The three lowest ¹D° levels of Be²⁺, with all forces screened at κ = 0.015

Two electrons move in continuous space around a fixed nucleus of charge 4. In atomic units,
H = p₁²/2 + p₂²/2 − 4exp(−0.015r₁)/r₁ − 4exp(−0.015r₂)/r₂ + exp(−0.015r₁₂)/r₁₂.
The ¹D° sector has L = 2, odd parity and symmetry in the positions of 1 and 2. It has no s orbitals, so its continuum starts at E∞, the screened 2p energy of Be³⁺. Enclose its lowest levels E₁ ≤ E₂ ≤ E₃, relative to the binding energies Bₖ = E∞ − Eₖ, taking the bound on E₄ from a homotopy.

Bounds and the final ranges are rounded outwards (lower ends down, upper ends up), but Ritz values along the path to the nearest. Gaps, shortfalls and margins come from the printed numbers, unless stated otherwise.

The start. Dropping exp(−0.015r₁₂)/r₁₂ leaves H(0), two electrons in −4exp(−0.015r)/r. Counting nodes in interval arithmetic gives −1.940558355 ≤ E∞ ≤ −1.940558354. Every other orbital with l ≥ 1 lies above −0.84, and twice that exceeds E∞, so below E∞ one electron stays in 2p. Screening raises a level by between 0 and 0.06:
orbital | Coulomb | screened ≥ | Coulomb + 0.06
3d | −0.88889 | −0.83006 | −0.82889
4d | −0.50000 | −0.44231 | −0.44000
5d | −0.32000 | −0.26372 | −0.26000
6d | −0.22222 | −0.16760 | −0.16222
7d | −0.16327 | −0.11054 | −0.10327
8d | −0.12500 | −0.07437 | −0.06500
9d | −0.09877 | −0.05038 | −0.03877
10d | −0.08000 | −0.03400 | −0.02000
11d | −0.06612 | −0.02263 | −0.00612
Adding E∞, the lowest ¹D° levels of H(0) are at least −2.7707 (2p3d), −2.3829 (2p4d), −2.2043 (2p5d), −2.1082 (2p6d), −2.0511 (2p7d), −2.0150 (2p8d), −1.9910 (2p9d), −1.9746 (2p10d) and −1.9632 (2p11d).

The homotopy. H(t) = H(0) + t exp(−0.015r₁₂)/r₁₂ increases with t, so a lower bound on a level holds for all later t. Each step picks a t at which level j is still under the known bound ρ on level j + 1, and bounds level j by Temple's inequality, Eⱼ ≥ ⟨H⟩ − σ²/(ρ − ⟨H⟩), for a function of 165 terms with variance σ². It starts from H(0)'s level 6, and rounds each bound down:
t | known | ⟨H(t)⟩ | σ² | new
0.625 | E₆ ≥ −2.015 | −2.01531 | 1.27e-7 | E₅ ≥ −2.0158
1 | E₅ ≥ −2.0158 | −2.03003 | 3.20e-7 | E₄ ≥ −2.0301
So the index falls from 6 to 4, and that level's Ritz value at t = 1 is −2.0300.

The lowest Ritz values along the path, in the homotopy's space of 165 terms:
t | E₁ | E₂ | E₃ | E₄ | E₅
0 | −2.7706 | −2.3829 | −2.2043 | −2.1082 | −2.0511
0.25 | −2.6826 | −2.3320 | −2.1721 | −2.0866 | −2.0360
0.5 | −2.5977 | −2.2836 | −2.1418 | −2.0663 | −2.0219
0.75 | −2.5162 | −2.2379 | −2.1134 | −2.0475 | −2.0089
1 | −2.4382 | −2.1948 | −2.0868 | −2.0300 | −1.9970

Temple and Lehmann. Take the bound on E₄ as ρ = −2.0301. No level lies between E₃ and ρ, so (H − E₃)(H + 2.0301) ≥ 0. Any ψ with ⟨H⟩ < −2.0301 and variance σ² then gives E₃ ≥ ⟨H⟩ − σ²/(−2.0301 − ⟨H⟩). Temple's bound uses the third Rayleigh–Ritz function, and Lehmann's the function that maximizes the right-hand side, among
ψ = [Aw₂P(Ω) + Aw₁P(Ω − 2)] exp(−2r₁ − 0.78r₂) + Aw₂P(Ω − 2) exp(−3r₁ − 3r₂) + (1 ↔ 2),
where wⱼ = xⱼ + iyⱼ, A = w₁z₂ − z₁w₂, and each P(n) is any polynomial of degree n in r₁, r₂, r₁₂ (absent for n < 0). The table gives the Ritz upper bound, that function's variance, the two lower bounds, and the gap from Lehmann to Ritz.
Ω | terms | Ritz | σ² | Temple | Lehmann | gap/B₃ | seconds
1 | 4 | −0.99 | 0.768 | – | – | – | 0.05
2 | 12 | −2.0576 | 0.0154 | −2.62 | −2.21 | 1.0 | 0.2
3 | 28 | −2.0833 | 0.00365 | −2.152 | −2.098 | 0.10 | 0.3
4 | 55 | −2.08655 | 4.28e-4 | −2.0942 | −2.08726 | 0.0049 | 0.6
5 | 96 | −2.086796 | 4.18e-5 | −2.08754 | −2.086860 | 4.4e-4 | 2
6 | 154 | −2.0868123 | 2.34e-6 | −2.086854 | −2.0868161 | 2.6e-5 | 3
Up to Ω = 1 the Ritz value exceeds −2.0301, so no lower bound is given. Interval arithmetic certifies −2.0868161 ≤ E₃ ≤ −2.0868123, and the upper bound gives the scale B₃ ≈ 0.1463.

A certificate of 10 terms:
ψ = (1 − 0.27r₂ + 0.084r₁₂ − 0.039r₂² − 0.034r₂r₁₂ + 0.0079r₂³ + 0.003r₂²r₁₂) Aw₂ exp(−2r₁ − 0.78r₂) + (−0.075 + 0.014r₂) Aw₁ exp(−2r₁ − 0.78r₂) + (0.57r₁₂) Aw₂ exp(−3r₁ − 3r₂) + (1 ↔ 2)
has ⟨H⟩ ≈ −2.0812 and σ² ≈ 8.90e-4. Subtracting 8.90e-4/0.0511 gives E₃ ≥ −2.099, which is 0.083 B₃ short of the upper bound. Refitting without each term in turn, with unrounded coefficients, multiplies the shortfall by 3.7, 1.5, 2.1, 1.3, 2.1, 4.0, 1.9, 1.6, 1.3, 1.3.

Where the slack in E₃ is. By quadrature, each range of the larger distance holds these shares of the Ritz function's probability and variance:
max(r₁, r₂) | probability at Ω = 5 | σ² at Ω = 2 | σ² at Ω = 5
below 0.5 | < 0.1% | 4.7% | 37.3%
0.5 to 2 | 2.9% | 64.3% | 31.6%
2 to 10 | 25.9% | 23.6% | 23.1%
10 to 30 | 71.2% | 7.4% | 8.0%
above 30 | < 0.1% | < 0.1% | < 0.1%

Level 2. The lower bound on E₃, rounded down, now serves as ρ = −2.087, with
ψ = [Aw₂P(Ω) + Aw₁P(Ω − 2)] exp(−2r₁ − 0.98r₂) + Aw₂P(Ω − 2) exp(−3r₁ − 3r₂) + (1 ↔ 2).
Ω | terms | Ritz | σ² | Temple | Lehmann | gap/B₂ | seconds
1 | 4 | −2.166 | 0.0128 | −2.33 | −2.33 | 0.65 | 0.07
2 | 12 | −2.191 | 0.00326 | −2.223 | −2.203 | 0.047 | 0.2
3 | 28 | −2.19465 | 2.73e-4 | −2.1972 | −2.19512 | 0.0018 | 0.3
4 | 55 | −2.194781 | 2.30e-5 | −2.19500 | −2.194835 | 2.1e-4 | 0.6
5 | 96 | −2.1947876 | 1.14e-6 | −2.194799 | −2.1947923 | 1.8e-5 | 1
6 | 154 | −2.19478780 | 8.68e-8 | −2.19478861 | −2.19478824 | 1.7e-6 | 3
At Ω = 2, by the unrounded values, Lehmann gives up about 0.0019 in ⟨H⟩ to cut σ² from 0.00326 to 0.00130. So −2.19478824 ≤ E₂ ≤ −2.19478780, and the upper bound gives the scale B₂ ≈ 0.2542.

A certificate of 9 terms:
ψ = (1 − 0.35r₂ + 0.11r₁₂ + 0.059r₂² − 0.036r₂r₁₂ + 0.0017r₁r₁₂ − 0.01r₂³ − 0.00035r₁r₂r₁₂ + 0.001r₂r₁₂²) Aw₂ exp(−2r₁ − 0.98r₂) + (1 ↔ 2)
has ⟨H⟩ ≈ −2.19438 and σ² ≈ 2.94e-4. Subtracting 2.94e-4/0.10738 gives E₂ ≥ −2.1972, which is 0.0095 B₂ short of the upper bound. Refitted without each term in turn, the shortfall grows by factors of 25, 8.5, 5.3, 2.5, 3.0, 1.0, 4.9, 1.0, 1.4.

What mattered for E₂. With the space at Ω = 5 restricted in one way at a time, the unrounded bounds lie this far from the unrounded Ritz value at Ω = 6, in units of B₂:
restriction | terms | Ritz above | Lehmann below
full space | 96 | 6.7e-7 | 1.8e-5
without exp(−3r₁ − 3r₂) | 76 | 2.7e-6 | 7.9e-5
no r₁₂ in P | 41 | 0.0017 | 0.021
even powers of r₁₂ in P | 60 | 1.1e-4 | 0.0063
P linear in r₁₂ | 68 | 7.4e-6 | 4.2e-4
P quadratic in r₁₂ | 84 | 7.7e-7 | 2.9e-5
only the factor Aw₂ | 76 | 1.1e-6 | 3.6e-5

Level 1. The lower bound on E₂, rounded down, now serves as ρ = −2.195, with
ψ = [Aw₂P(Ω) + Aw₁P(Ω − 2)] exp(−2r₁ − 1.3r₂) + Aw₂P(Ω − 2) exp(−3r₁ − 3r₂) + (1 ↔ 2).
Ω | terms | Ritz | σ² | Temple | Lehmann | gap/B₁ | seconds
0 | 1 | −2.418 | 0.0179 | −2.499 | −2.499 | 0.16 | 0.03
1 | 4 | −2.4362 | 0.00264 | −2.448 | −2.4435 | 0.015 | 0.04
2 | 12 | −2.43810 | 1.51e-4 | −2.43873 | −2.43840 | 6.0e-4 | 0.2
3 | 28 | −2.4381509 | 1.59e-5 | −2.438217 | −2.438192 | 8.3e-5 | 0.3
4 | 55 | −2.4381530 | 2.08e-6 | −2.4381616 | −2.4381598 | 1.4e-5 | 0.5
5 | 96 | −2.43815317 | 2.95e-7 | −2.4381544 | −2.43815411 | 1.9e-6 | 1
So −2.43815411 ≤ E₁ ≤ −2.43815317, and the upper bound gives the scale B₁ ≈ 0.4976.

A certificate of 8 terms:
ψ = (1 + 0.12r₁₂ + 0.048r₂² − 0.031r₁r₂ + 0.03r₁r₁₂ − 0.0096r₁₂²) Aw₂ exp(−2r₁ − 1.3r₂) + (−0.025 − 0.018r₁) Aw₁ exp(−2r₁ − 1.3r₂) + (1 ↔ 2)
has ⟨H⟩ ≈ −2.437964 and σ² ≈ 1.11e-4. Subtracting 1.11e-4/0.242964 gives E₁ ≥ −2.43843, which is 5.6e-4 B₁ short of the upper bound. Refitted without each term in turn, the shortfall grows by factors of 180, 19, 27, 6.1, 5.3, 4.5, 1.8, 1.4.

Uncertified moments of three trial functions for E₁, where a cusp is the mean logarithmic slope of ψ/A at contact:
function | Ritz, Ω = 2 | Lehmann, Ω = 2 | Ritz, Ω = 5
⟨r₁⟩ = ⟨r₂⟩ | 2.225 | 2.202 | 2.229
⟨r₁₂⟩ | 3.560 | 3.518 | 3.566
⟨1/r₁₂⟩ | 0.3198 | 0.3229 | 0.3195
cusp in r₁ (Kato's value: −2) | −2.001 | −2.001 | −2.000

What the starting level buys:
start at t = 0 | steps in t | E₄ ≥ | margin over E₃'s upper bound, in B₃
E₄ ≥ −2.1082 | none | −2.1082 | too low
E₅ ≥ −2.0511 | 0.695 | −2.0521 | 0.24
E₆ ≥ −2.015 | 0.625, 1 | −2.0301 | 0.39
E₇ ≥ −1.991 | 0.575, 1, 1 | −2.0301 | 0.39
E₈ ≥ −1.9746 | 0.535, 1, 1, 1 | −2.0301 | 0.39
E₉ ≥ −1.9632 | 0.505, 0.975, 1, 1, 1 | −2.0301 | 0.39

What follows. One unit of energy is about 27.211 eV, and the approximate values come from the lower ends. The last 2 columns show how far each lower bound falls short of the best upper one, divided by that level's scale.
k | Bₖ | ≈ Bₖ in eV | H(0) | Lehmann
1 | 0.49759481 to 0.49759576 | 13.5 | 0.67 | 1.9e-6
2 | 0.25422944 to 0.25422989 | 6.92 | 0.74 | 1.7e-6
3 | 0.1462539 to 0.1462578 | 3.98 | 0.80 | 2.6e-5
The fourth ¹D° level is bound by at most 0.090.